Adsorbed layer on the centred rectangular lattice, with a hard core, V₄, V₅ and V₆

The infinite centred rectangular lattice consists of the integer points (x, y) with x + y even, with metric R² = x² + 2y². Each site has an occupation n = 0 or 1, and H = Σ V nᵢnⱼ, counting each pair once, with couplings labelled by symmetry class. No two particles may form a pair of class 1, 2 or 3. The particles model adatoms on the long-bridge sites of a bcc(110) face, ignoring any lower symmetry of the substrate.

class | R² | example | pairs per site
1 | 3 | (0,0) to (1,1) | 2
2 | 4 | (0,0) to (2,0) | 1
3 | 8 | (0,0) to (0,2) | 1
4 | 11 | (0,0) to (3,1) | 2
5 | 12 | (0,0) to (2,2) | 2
6 | 16 | (0,0) to (4,0) | 1

Bound the least energy per site E₀ at each coverage θ from 0 to close packing, for (V₄, V₅, V₆) = (−10, 9, 8), (4, 3, −2), (10, 10, 1), (5, 3, 1), (12, 4, 9), (8, 7, 5), (8, 1, 5), (4, 1, 1) and (6, −1, 2).

With spatial averages θ = ⟨n⟩ and P = ⟨nᵢnⱼ⟩, the energy per site is E = 2V₄P₄ + 2V₅P₅ + V₆P₆. An inequality that holds in every state of a small cluster can be averaged over all the cluster's symmetry images. That makes it a linear constraint on these moments in any configuration, periodic or not. Below, a, b, c, … are the values on a cluster's sites, in order, and brackets give the classes of their pairs. Coexisting domains of two structures attain the chord between their points (θ, E). Kanamori's method proves a chord to be E₀ by writing E minus the chord as a sum of nonnegative terms.

For (−10, 9, 8), E = −20P₄ + 18P₅ + 8P₆. A search of periodic cells suggests these structures, with moments (θ, P₄, P₅, P₆):
I: the empty lattice; (0, 0, 0, 0); E = 0
II: particles only where 2x + y ≡ 0 mod 5 (5-site cell); (1/5, 1/10, 0, 0); E = −2
III: particles only where 3x − y ≡ 0 mod 8 (4-site cell); (1/4, 1/8, 1/8, 0); E = −1/4

On the triangle a (0,0), b (3,1), c (0,2) [ac excluded; ab, bc in class 4], the integer N = a−b+c has ⟨N⟩ = θ and ⟨N²⟩ = 3θ − 4P₄, so N(N−1) ≥ 0 gives L₁ = θ − 2P₄ ≥ 0.
Chord I–II is exact, as E + 10θ = 10L₁ + 18P₅ + 8P₆ ≥ 0.
On the 5-site cluster a (0,0), b (2,0), c (1,1), d (0,2), e (2,2) [ab, ac, ad, bc, be, cd, ce, de excluded; ae, bd in 5], N = a+b+c+d+e has ⟨N⟩ = 5θ and ⟨N²⟩ = 5θ + 4P₅, so (N−1)(N−2) ≥ 0 gives L₂ = 1 − 5θ + 2P₅ ≥ 0.
Chord II–III is exact, as E − (35θ − 9) = 10L₁ + 9L₂ + 8P₆ ≥ 0.
On the rhombus a (1,−1), b (0,0), c (2,0), d (1,1) [all pairs excluded], only one particle fits, so L₃ = 1 − 4θ ≥ 0.
Also 1/4 − θ = (1/4)L₃, so III is close-packed.

So at chemical potential μ the ground state has θ = 1/5 for −10 < μ < 35. A linear program at fixed θ also bounds E₀, starting from the range that the one-site moment leaves each term alone (Fréchet's inequalities). The table gives its bound at the θ of II and III as larger clusters are admitted, and the worst gap there, relative to |E| = 2 of II.

θ | 1/5 | 1/4 | gap
each term alone (Fréchet) | −4 | −5 | 238%
plus L on ≤ 3 sites | −2 | −5/2 | 113%
plus L on ≤ 4 sites | −2 | −5/2 | 113%
plus L on ≤ 5 sites | −2 | −1/4 | 0

For (4, 3, −2), E = 8P₄ + 6P₅ − 2P₆. The candidates are:
I: θ = 0, E = 0
IV: particles only where 3x − y ≡ 0 mod 12 (6-site cell); (1/6, 0, 0, 1/6); E = −1/3
V: particles only at (0,0), with periods (2,2), (2,−2) (4-site cell); (1/4, 0, 1/4, 1/4); E = 1

On a (1,−1), b (0,0), c (4,0), d (1,1) [ab, ad, bd excluded; ac, cd in 4; bc in 6], N = a+b−c+d has ⟨N⟩ = 2θ and ⟨N²⟩ = 4θ − 4P₄ − 2P₆, so N(N−1) ≥ 0 gives L₄ = θ − 2P₄ − P₆ ≥ 0.
Chord I–IV is exact, as E + 2θ = 2L₄ + 12P₄ + 6P₅ ≥ 0.
On a (0,0), b (2,0), c (−1,1), d (1,1), e (0,2), f (2,2) [ab, ac, ad, ae, bd, bf, cd, ce, de, df, ef excluded; bc, cf in 4; af, be in 5], N = a+b+c+d+e+f has ⟨N⟩ = 6θ and ⟨N²⟩ = 6θ + 4P₄ + 4P₅, so (N−1)(N−2) ≥ 0 gives L₅ = 1 − 6θ + 2P₄ + 2P₅ ≥ 0.
Chord IV–V is exact, as E − (16θ − 3) = 2L₄ + 3L₅ + 6P₄ ≥ 0.
So θ = 1/6 for −2 < μ < 16. At θ = 1/4 the linear program's bound, with Fréchet's inequalities always kept, drops from 1 to 1/4 without L₅. No other single L matters there.

For (10, 10, 1), E = 20P₄ + 20P₅ + P₆. The candidates are:
I: θ = 0, E = 0
VI: particles only where x + 2y ≡ 0 mod 7 (7-site cell); (1/7, 0, 0, 0); E = 0
IV: θ = 1/6, E = 1/6
II: θ = 1/5, E = 2
III: θ = 1/4, E = 5

Chord I–VI is exact, as E = 20P₄ + 20P₅ + P₆ ≥ 0.
On a (0,0), b (2,0), c (−1,1), d (1,1), e (3,1), f (0,2), g (2,2) [ab, ac, ad, af, bd, be, bg, cd, cf, de, df, dg, eg, fg excluded; ae, bc, cg, ef in 4; ag, bf in 5; ce in 6], N = a+b+c+d+e+f+g has ⟨N⟩ = 7θ and ⟨N²⟩ = 7θ + 8P₄ + 4P₅ + 2P₆, so (N−1)(N−2) ≥ 0 gives L₆ = 1 − 7θ + 4P₄ + 2P₅ + P₆ ≥ 0.
Chord VI–IV is exact, as E − (7θ − 1) = L₆ + 16P₄ + 18P₅ ≥ 0.
Chord IV–II is exact, as E − (55θ − 9) = 8L₄ + 9L₆ + 2P₅ ≥ 0.
Chord II–III is exact, as E − (60θ − 10) = 10L₄ + 10L₆ + P₆ ≥ 0.
So θ = 1/7 for 0 < μ < 7, θ = 1/6 for 7 < μ < 55 and θ = 1/5 for 55 < μ < 60.

For (5, 3, 1), E = 10P₄ + 6P₅ + P₆. The candidates are:
I: θ = 0, E = 0
VI: θ = 1/7, E = 0
IV: θ = 1/6, E = 1/6
V: θ = 1/4, E = 7/4

Chord I–VI is exact, as E = 10P₄ + 6P₅ + P₆ ≥ 0.
Chord VI–IV is exact, as E − (7θ − 1) = L₆ + 6P₄ + 4P₅ ≥ 0.
Chord IV–V is exact, as E − (19θ − 3) = 2L₄ + 3L₆ + 2P₄ ≥ 0.
So θ = 1/7 for 0 < μ < 7 and θ = 1/6 for 7 < μ < 19. At θ = 1/4 the linear program's bound drops from 7/4 to 3/2 without L₆. No other single L matters there.

For (12, 4, 9), E = 24P₄ + 8P₅ + 9P₆. The candidates are:
I: θ = 0, E = 0
VI: θ = 1/7, E = 0
VII: particles only where 5x − y ≡ 0 mod 12 (6-site cell); (1/6, 0, 1/12, 0); E = 2/3
III: θ = 1/4, E = 4

Chord I–VI is exact, as E = 24P₄ + 8P₅ + 9P₆ ≥ 0.
Chord VI–VII is exact, as E − (28θ − 4) = 4L₆ + 8P₄ + 5P₆ ≥ 0.
On (−2,0), (2,0), (0,2) [ac, bc in 5; ab in 6], (a+b−c)(a+b−c−1) ≥ 0 gives L₇ = θ − 2P₅ + P₆ ≥ 0.
Chord VII–III is exact, as E − (40θ − 6) = 6L₆ + 2L₇ + P₆ ≥ 0.
So θ = 1/7 for 0 < μ < 28 and θ = 1/6 for 28 < μ < 40. At θ = 1/4 the linear program's bound drops from 4 to 7/2 without L₇. No other single L matters there.

For (8, 7, 5), E = 16P₄ + 14P₅ + 5P₆. The candidates are:
I: θ = 0, E = 0
VI: θ = 1/7, E = 0
II: θ = 1/5, E = 8/5
III: θ = 1/4, E = 15/4

Chord I–VI is exact, as E = 16P₄ + 14P₅ + 5P₆ ≥ 0.
Chord VI–II is exact, as E − (28θ − 4) = 4L₆ + 6P₅ + P₆ ≥ 0.
Chord II–III is exact, as E − (43θ − 7) = 4L₁ + 2L₄ + 7L₆ ≥ 0.
So θ = 1/7 for 0 < μ < 28 and θ = 1/5 for 28 < μ < 43.

For (8, 1, 5), E = 16P₄ + 2P₅ + 5P₆. The candidates are:
I: θ = 0, E = 0
VI: θ = 1/7, E = 0
VII: θ = 1/6, E = 1/6
V: θ = 1/4, E = 7/4

Chord I–VI is exact, as E = 16P₄ + 2P₅ + 5P₆ ≥ 0.
Chord VI–VII is exact, as E − (7θ − 1) = L₆ + 12P₄ + 4P₆ ≥ 0.
Chord VII–V is exact, as E − (19θ − 3) = 3L₆ + 2L₇ + 4P₄ ≥ 0.
So θ = 1/7 for 0 < μ < 7 and θ = 1/6 for 7 < μ < 19. At θ = 1/4 the linear program's bound drops from 7/4 to 3/2 without L₇. No other single L matters there.

For (4, 1, 1), E = 8P₄ + 2P₅ + P₆. The candidates are:
I: θ = 0, E = 0
VI: θ = 1/7, E = 0
V: θ = 1/4, E = 3/4

Chord I–VI is exact, as E = 8P₄ + 2P₅ + P₆ ≥ 0.
Chord VI–V is exact, as E − (7θ − 1) = L₆ + 4P₄ ≥ 0.
So θ = 1/7 for 0 < μ < 7.

For (6, −1, 2), E = 12P₄ − 2P₅ + 2P₆. The candidates are:
I: θ = 0, E = 0
VII: θ = 1/6, E = −1/6
V: θ = 1/4, E = 0

Chord I–VII is exact, as E + θ = L₇ + 12P₄ + P₆ ≥ 0.
Chord VII–V is exact, as E − (2θ − 1/2) = (1/2)L₆ + (3/2)L₇ + 10P₄ ≥ 0.
So θ = 1/6 for −1 < μ < 2. At θ = 1/6 the linear program's bound drops from −1/6 to −1/3 without L₇. No other single L matters there.

The searches whose results were kept took 0.03 s, with candidate clusters and inequalities already listed.